Envelope bounds from Coulomb and oscillator tangents

(a) A particle in three dimensions has H = −∇² + V with V = (1/2) ln r − 1/r (ħ²/2m = 1). E(n, ℓ) is the level with n radial nodes and angular momentum ℓ. Enclose E(0, 2), E(0, 4) and E(1, 5).
(b) As in (a), with V = 4 ln r − 1/r.

Bounds are rounded outwards (lower ones down, upper ones up). Percentage gaps come from the rounded numbers as printed.

(a) Here V′ = 1/(2r) + 1/r², and
  (r²V′)′ = 1/2 ≥ 0
  (V′/r)′ = −3/r⁴ − 1/r³ ≤ 0
So V is convex in −1/r and concave in r². It lies above each tangent A − Z/r, with levels A − Z²/(2n + 2ℓ + 2)², and below each tangent B + ω²r², with levels B + ω(4n + 2ℓ + 3).

E(0, 2). The best Coulomb contact solves r³V′ = 18, near r = 5.08. At r = 5, Z = r²V′ = 7/2 and A = V + rV′ = 1/2 + (1/2) ln 5, so E ≥ 1/2 + (1/2) ln 5 − (7/12)² > 0.964. For the oscillator r³V′ = 49/2 near 6.07. At r = 6, ω² = V′/(2r) = 1/108 and B = V − rV′/2 = (1/2) ln 6 − 1/2, so E ≤ (1/2) ln 6 − 1/2 + 7√(1/108) < 1.070.

E(0, 4). The best Coulomb contact solves r³V′ = 50, near r = 9.05. At r = 9, Z = r²V′ = 11/2 and A = V + rV′ = 1/2 + (1/2) ln 9, so E ≥ 1/2 + (1/2) ln 9 − (11/20)² > 1.296. For the oscillator r³V′ = 121/2 near 10.0. At r = 10, ω² = V′/(2r) = 3/1000 and B = V − rV′/2 = (1/2) ln 10 − 2/5, so E ≤ (1/2) ln 10 − 2/5 + 11√(3/1000) < 1.354.

E(1, 5). The best Coulomb contact solves r³V′ = 98, near r = 13.0. At r = 13, Z = r²V′ = 15/2 and A = V + rV′ = 1/2 + (1/2) ln 13, so E ≥ 1/2 + (1/2) ln 13 − (15/28)² > 1.495. For the oscillator r³V′ = 289/2 near 16.0. At r = 16, ω² = V′/(2r) = 9/8192 and B = V − rV′/2 = (1/2) ln 16 − 11/32, so E ≤ (1/2) ln 16 − 11/32 + 17√(9/8192) < 1.607.

The bounds, and their gap as a share of the state's kinetic energy, are
level | lower | upper | numerical (uncertified) | kinetic energy (uncertified) | gap
E(0, 2) | 0.964 | 1.070 | 1.0000 | 0.348 | 30%
E(0, 4) | 1.296 | 1.354 | 1.3172 | 0.305 | 19%
E(1, 5) | 1.495 | 1.607 | 1.5405 | 0.288 | 39%

(b) Here V′ = 4/r + 1/r², and
  (r²V′)′ = 4 ≥ 0
  (V′/r)′ = −3/r⁴ − 8/r³ ≤ 0
So V is convex in −1/r and concave in r².

E(0, 2). The best Coulomb contact solves r³V′ = 18, near r = 2.00. At r = 2, Z = r²V′ = 9 and A = V + rV′ = 4 + 4 ln 2, so E ≥ 4 + 4 ln 2 − (3/2)² = 7/4 + 4 ln 2 > 4.52. For the oscillator r³V′ = 49/2 near 2.35. At r = 5/2, ω² = V′/(2r) = 44/125 and B = V − rV′/2 = 4 ln(5/2) − 13/5, so E ≤ 4 ln(5/2) − 13/5 + 7√(44/125) < 5.22.

E(0, 4). The best Coulomb contact solves r³V′ = 50, near r = 3.41. At r = 7/2, Z = r²V′ = 15 and A = V + rV′ = 4 + 4 ln(7/2), so E ≥ 4 + 4 ln(7/2) − (3/2)² = 7/4 + 4 ln(7/2) > 6.76. For the oscillator r³V′ = 121/2 near 3.77. At r = 4, ω² = V′/(2r) = 17/128 and B = V − rV′/2 = 4 ln 4 − 19/8, so E ≤ 4 ln 4 − 19/8 + 11√(17/128) < 7.18.

E(1, 5). The best Coulomb contact solves r³V′ = 98, near r = 4.83. At r = 5, Z = r²V′ = 21 and A = V + rV′ = 4 + 4 ln 5, so E ≥ 4 + 4 ln 5 − (3/2)² = 7/4 + 4 ln 5 > 8.18. For the oscillator r³V′ = 289/2 near 5.89. At r = 6, ω² = V′/(2r) = 25/432 and B = V − rV′/2 = 4 ln 6 − 9/4, so E ≤ 4 ln 6 − 9/4 + 17√(25/432) < 9.01.

The bounds, and their gap as a share of the state's kinetic energy, are
level | lower | upper | numerical (uncertified) | kinetic energy (uncertified) | gap
E(0, 2) | 4.52 | 5.22 | 4.799 | 2.25 | 31%
E(0, 4) | 6.76 | 7.18 | 6.930 | 2.15 | 20%
E(1, 5) | 8.18 | 9.01 | 8.549 | 2.10 | 40%